A quantum dot of six unit cubes in two layers

Layer 1:
· A ·
B C D
E · ·

Layer 2:
· · ·
· · ·
F · ·

Layers are stacked along z, with x to the right and y up the page. Bound the lowest eigenvalue λ of the continuum −∇² in the union of A to F, with ψ = 0 on its surface. Is the seven-point finite-difference eigenvalue a bound here?

Bounds are rounded outwards (lower ones down, upper ones up). Gaps come from the printed bounds.

Enlarging the dot lowers λ, so the enclosing 3×3×2 box gives λ ≥ π²(1/9 + 1/9 + 1/4) ≥ 4.660. The ball of the same volume 6, with a radius just under 1.1273, lies lower too (Faber–Krahn), so λ ≥ π²/1.1273² ≥ 7.766. Along a wall-to-wall chord of length ℓ, the kinetic energy is at least π²/ℓ² per unit probability. Summed over the axis-parallel chords through a point, 1/ℓ² is 1/9 + 1/4 + 1 = 49/36 in B and C; 1/4 + 1/4 + 1 = 3/2 in E; 1/9 + 1 + 1 = 19/9 in D; 1/4 + 1 + 1 = 9/4 in A and F. So λ ≥ 49π²/36 ≥ 13.43.

A plane section, which costs at least its own lowest level (certified separately), can replace two of the chords. Each cube then pays for its section and for the chord normal to it.

normal | sections and their lower bounds | a cheapest cube | λ ≥
x | BEF 9.58; AC 12.33; D 19.73 | B: 9.58 + π²/9 | 10.67
y | BCD 10.96; EF 12.33; A 19.73 | B: 10.96 + π²/4 | 13.42
z | ABCDE 7.68; F 19.73 | E: 7.68 + π²/4 | 10.14

The inscribed 3×1×1 box BCD gives λ ≤ 19π²/9 ≤ 20.84. A better trial state mixes the normalized ground states of four boxes, each extended by zero: u₁ on BCD (3×1×1, level 20.84), u₂ on AC (1×2×1, level 22.21), u₃ on BE (1×2×1, level 22.21) and u₄ on EF (1×1×2, level 22.21). Where they overlap, (∫uᵢuⱼ, ∫∇uᵢ·∇uⱼ) is (0.429, 5.78) for u₁u₂; (0.214, 2.89) for u₁u₃; (0.360, 5.34) for u₃u₄. These are rounded to the safe side, and ψ = 10u₁ + 7u₂ + 4u₃ + 2u₄ has ∫ψ² ≥ 251.94 and ∫|∇ψ|² ≤ 4742.33, so λ ≤ 18.83.

Hersch's method gives each shared face its own number p, and adds p∫ψ² over that face to the energy on one side and −p∫ψ² on the other, which changes nothing in total. Each cube then separates into intervals with these Robin coefficients at their ends (∞ at walls), and λ is at least the lowest cube's level. The table gives each interval's two coefficients and its ground state, with rounded constants and coordinates measured within the cube, and adds up the exact levels, each rounded down.

cube | x ends: ground state | y | z | level ≥
A | (∞, ∞): sin(πx) | (−2, ∞): sinh(1.92(1−y)) | (∞, ∞): sin(πz) | 9.86 − 3.67 + 9.86 = 16.05
B | (∞, 0.1): sin(1.63x) | (0.6, ∞): sin(1.88(1−y)) | (∞, ∞): sin(πz) | 2.66 + 3.53 + 9.86 = 16.05
C | (−0.1, 2): sin(1.01(1−x) + 0.47) | (∞, 2): sin(2.29y) | (∞, ∞): sin(πz) | 1.01 + 5.23 + 9.86 = 16.10
D | (−2, ∞): sinh(1.92(1−x)) | (∞, ∞): sin(πy) | (∞, ∞): sin(πz) | −3.67 + 9.86 + 9.86 = 16.05
E | (∞, ∞): sin(πx) | (∞, −0.6): sin(1.05y) | (∞, 2): sin(2.29z) | 9.86 + 1.10 + 5.23 = 16.19
F | (∞, ∞): sin(πx) | (∞, ∞): sin(πy) | (−2, ∞): sinh(1.92(1−z)) | 9.86 + 9.86 − 3.67 = 16.05

Hence λ ≥ 16.05, set by A, B, D and F, which beats the planes' 13.42. Subdividing tightens this. Each row below uses the optimal p on its grid for the lower bound, and Rayleigh–Ritz with piecewise triquadratic functions for the upper one. Graded parts grow as 1:3:5 from both ends.

parts per side | numbers p | functions | lower | upper | gap/upper | time
1 | 5 | 11 | 16.11 | 17.87 | 9.8% | 10 ms
2 equal | 92 | 207 | 16.63 | 17.67 | 5.9% | 40 ms
4 equal | 944 | 2303 | 17.06 | 17.52 | 2.6% | 0.2 s
4 graded | 944 | 2303 | 17.17 | 17.50 | 1.9% | 0.2 s
6 graded | 3420 | 8591 | 17.30 | 17.48 | 1.0% | 1.2 s

On a box, the seven-point Laplacian always underestimates λ. On this region it gives, in floating point:

spacing | inner points | eigenvalue | verdict
1/2 | 11 | 15.79 | too low
1/3 | 68 | 16.93 | too low
1/4 | 207 | 17.26 | too low
1/6 | 875 | 17.45 | inside the enclosure
1/8 | 2303 | 17.49 | too high
1/12 | 8591 | 17.51 | too high

It errs on both sides, so it is no bound of either kind.